Ground-state energy of soft matter in 7 dimensions with the Hertzian repulsion max(0, 1 − r/2.3)^(5/2)

Identical classical particles lie in 7 dimensions at mean density 1, with the pair energy v(r) = max(0, 1 − r/2.3)^(5/2). They may coincide. Bound e₀, the infimum of the energy per particle e over all periodic configurations, with any cell and any number of particles in it.

Bounds are rounded outwards (lower ones down, upper ones up). Unless stated otherwise, gaps come from the printed bounds.

Poisson summation gives, for any smooth and rapidly falling radial h,
e = [ĥ(0) − h(0)]/2 + ½ Σ n (v − h)(r) + ½ Σ m ĥ(k),
where n is the mean number of partners at distance r, m ≥ 0 is the Bragg intensity at |k| > 0 (1 for each reciprocal vector of a lattice), and transforms use exp(−2πik·x). The first term is Cohn and Kumar's bound if h ≤ v and ĥ ≥ 0. Numerically v̂(0) = 23.78, and v̂ dips to −0.016 at k = 0.84, so h = v isn't allowed. The E₇* crystal has its first Bragg shell at 1.346, and putting that at the dip would take (1.346/0.84)⁷ = 27 particles per site.

The best trial crystal from a wider scan, and four of its rivals, with each pair on a site costing v(0) = 1. Both v and e use the unrounded r, and e covers all shells, with the tail bounded.
crystal | per site | first three r (n) on other sites | v(r) | e, at most
D₇* | 1 | 1.104 (14), 1.461 (128), 1.561 (84) | 0.195, 0.0805, 0.0584 | 11.29
D₇⁺ | 2 | 1.461 (128), 1.561 (168), 2.138 (896) | 0.0805, 0.0584, 0.00132 | 11.34
E₇* | 1 | 1.287 (56), 1.486 (126), 1.966 (576) | 0.129, 0.0745, 0.00805 | 11.45
A₇* | 1 | 1.085 (16), 1.421 (56), 1.589 (112) | 0.203, 0.0903, 0.0532 | 11.47
D₇ | 3 | 1.499 (252), 2.119 (1722), 2.596 (3864) | 0.0717, 0.00173, 0 | 11.53

A certificate of degree 3. With x = 0.5πr² and y = πk²/0.5, the transform takes x, x², x³ times e⁻ˣ to 3.5 − y, 15.75 − 9y + y², 86.625 − 74.25y + 16.5y² − y³ times 0.5^(−7/2) e⁻ʸ. So
h = (0.8145 − 0.149x + 0.2237x² − 0.02712x³) e⁻ˣ has
ĥ = 0.5^(−7/2) (1.467005 + 0.14936y − 0.22378y² + 0.02712y³) e⁻ʸ.
Interval arithmetic proves h ≤ v and ĥ ≥ 0. It's nearly tight at r = 0.4 (v = 0.6202, h = 0.6150), r = 2.23 (v = 0.0001616, h = 0.0001515) and k = 0.91 (ĥ = 0.00037). With ĥ(0) = 16.597 it gives e₀ ≥ 7.8.

Higher degrees, verified in the same way, with the best of five widths. Gaps are relative to the correlation energy, 0.60, by which the upper bound undercuts the 11.89 of uncorrelated particles. The shells (uncertified) are the first with a weight over 0.001 in the relaxed optimum, the cheapest n, m ≥ 0 that obey Poisson's formula to that degree. No configuration need have them.
degree | x/πr² | r (n) | k (m) | lower bound | gap | seconds (for that width)
3 | 0.5 | 0.398 (24.4), 2.23 (5371) | 0.905 (165) | 8.01 | 547% | 0.06
7 | 0.5 | 0.469 (29.1), 2.155 (3472), 3.148 (3.24×10⁴) | 0.857 (110), 1.294 (671) | 9.92 | 228% | 0.06
15 | 0.5 | 0.487 (27.9), 0.649 (1.68), 2.139 (3185) | 0.853 (103), 1.273 (523) | 10.15 | 190% | 0.09
27 | 0.8 | 0.347 (3.83), 0.547 (27), 2.137 (3129) | 0.849 (97.8), 1.273 (470) | 10.18 | 185% | 0.1
41 | 1.5 | 0.345 (3.6), 0.548 (27.2), 2.137 (3124) | 0.849 (97.6), 1.273 (468) | 10.18 | 185% | 0.4
So 10.18 ≤ e₀ ≤ 11.29.

The gap, from unrounded values, shell by shell in the best trial state:
shell | n or m | share of gap
r = 1.104 | 14 | 3.6%
r = 1.461 | 128 | 28.5%
r = 1.561 | 84 | 15.8%
k = 1.281 | 84 | under 0.1%
k = 1.811 | 574 | 1.3%
k = 2.219 | 1288 | 0.2%
Farther shells supply 50.6%.

The last h also proves e₀ ≥ 10.62ρ − 0.44 at every density ρ.